Weighted Anderson clusters for the spin-1 Heisenberg ladder with columnar dimerization

Each cell n ∈ ℤ has spins aₙ, bₙ, cₙ and dₙ of length 1 (ħ = 1), and

H = Σₙ [aₙ·cₙ + bₙ·dₙ − cₙ·aₙ₊₁ − dₙ·bₙ₊₁ + 0.5 (aₙ·bₙ + cₙ·dₙ)].

Bound the ground-state energy per cell, e, by sharing each coupling among its copies in a finite cluster, equally and then optimally.

Gaps and percentage ranges come from the printed, rounded bounds, and the ranges are rounded outwards (lower ends down, upper ends up).

If the translates of K add up to H, then e is at least K's lowest level. All bounds are verified and rounded outwards. On the consecutive sites a₁, b₁, c₁, d₁, a₂, b₂ (written a₁…b₂), equal shares give

K = a₁·c₁ + b₁·d₁ − c₁·a₂ − d₁·b₂ + (1/4) (a₁·b₁ + a₂·b₂) + (1/2) c₁·d₁.

The lowest sectors of K begin at −6.309 for total spin 0 (15 multiplets), −6.052 for 1 (36), −5.521 for 2 (40) and −4.647 for 3 (29). So e ≥ −6.309.

The lowest multiplet has ⟨a₁·b₁⟩ = −1.01 and ⟨a₂·b₂⟩ = −1.59. To first order, moving part of a positive coupling to a copy with a higher mean raises the level. Optimizing and rounding gives

K = a₁·c₁ + b₁·d₁ − c₁·a₂ − d₁·b₂ + 0.7 a₁·b₁ − 0.2 a₂·b₂ + 0.5 c₁·d₁.

The lowest sectors of K begin at −6.122 for total spin 0, −6.1233 for 1, −6.052 for 2 and −5.487 for 3. So e ≥ −6.124. This cluster's −6.123 in the table below uses the shares before rounding.

Matrix-product states of bond dimension χ give e ≤ −5.375 (χ = 2), −5.695 (χ = 4), −5.793 (χ = 8), −5.820 (χ = 16), −5.828 (χ = 32) and −5.829 (χ = 48). For 7 of the 12 clusters tried, picked by their results, the table has the lower bound with equal shares, that level's total spin, and the bound with optimized shares. A gap is the distance to −5.829 as a fraction of |e| ≈ 5.829.

cluster | spins | states | equal shares | total spin | gap | optimized | gap | time
a₁…b₂ | 6 | 729 | −6.309 | 0 | 8.2% | −6.123 | 5.0% | 0.03 s
b₁…c₂ | 6 | 729 | −6.413 | 0 | 10% | −6.413 | 10% | 0.01 s
c₁…d₂ | 6 | 729 | −6.309 | 0 | 8.2% | −6.123 | 5.0% | 0.04 s
d₁…a₃ | 6 | 729 | −6.077 | 2 | 4.3% | −6.077 | 4.3% | 0.02 s
c₁…a₃ | 7 | 2187 | −6.177 | 1 | 6.0% | −6.066 | 4.1% | 0.08 s
a₁…d₂ | 8 | 6561 | −6.086 | 0 | 4.4% | −6.064 | 4.0% | 0.2 s
a₁…a₃ | 9 | 19683 | −6.005 | 1 | 3.0% | −5.980 | 2.6% | 0.8 s

So −5.980 ≤ e ≤ −5.829. The lower bound comes from the row a₁…a₃, whose shares are listed below. The cluster b₁…c₂, which cuts a₁·c₁, d₀·b₁, a₁·b₁ on the left and b₂·d₂, c₂·a₃, c₂·d₂ on the right, leaves an optimized gap of 0.584, which is 2.4 times the 0.248 of d₁…a₃, which cuts b₁·d₁, c₁·a₂, c₁·d₁ on the left and a₃·c₃, d₂·b₃, a₃·b₃ on the right. On c₁…a₃ optimizing gains 0.111. With the rest kept equal, reweighting cₙ·aₙ₊₁ alone recovers 2% of the unrounded gain; cₙ·dₙ alone, 93% (separate gains need not add up).

On a₁…a₃, the rounded shares below, listed from left to right, prove e ≥ −5.980. At the optimum, some state of the lowest level gives all copies of a term one mean. The means are uncertified.

term | copies' means at equal shares | new shares | common mean at the optimum | trial state
aₙ·cₙ | −1.57, −1.47 | 0.31, 0.69 | −1.514 | −1.471
bₙ·dₙ | −1.51, −1.51 | 0.39, 0.61 | −1.516 | −1.471
cₙ·aₙ₊₁ | 0.86, 0.93 | −0.6, −0.4 | 0.887 | 0.862
dₙ·bₙ₊₁ | 0.92 | −1 | 0.918 | 0.862
aₙ·bₙ | −1.22, −1.13 | 0.07, 0.43 | −1.149 | −1.164
cₙ·dₙ | −1.11, −1.17 | 0.26, 0.24 | −1.142 | −1.164

The classical energy is −5, so fluctuations deepen it by 16.5 to 19.6%. Linear spin-wave theory gives −5.7252, above [−5.980, −5.829].

With coupling J on aₙ·bₙ and cₙ·dₙ, the cluster a₁…b₂ has these rounded best shares. The upper bounds use χ ≤ 16.

J | equal-share bound | shares of aₙ·bₙ | e ≥ | e ≤
0.25 | −5.753 | 0.4, −0.15 | −5.575 | −5.284
0.75 | −6.938 | 1, −0.25 | −6.786 | −6.437
1 | −7.620 | 1.25, −0.25 | −7.483 | −7.109
1.5 | −9.095 | 1.75, −0.25 | −8.994 | −8.579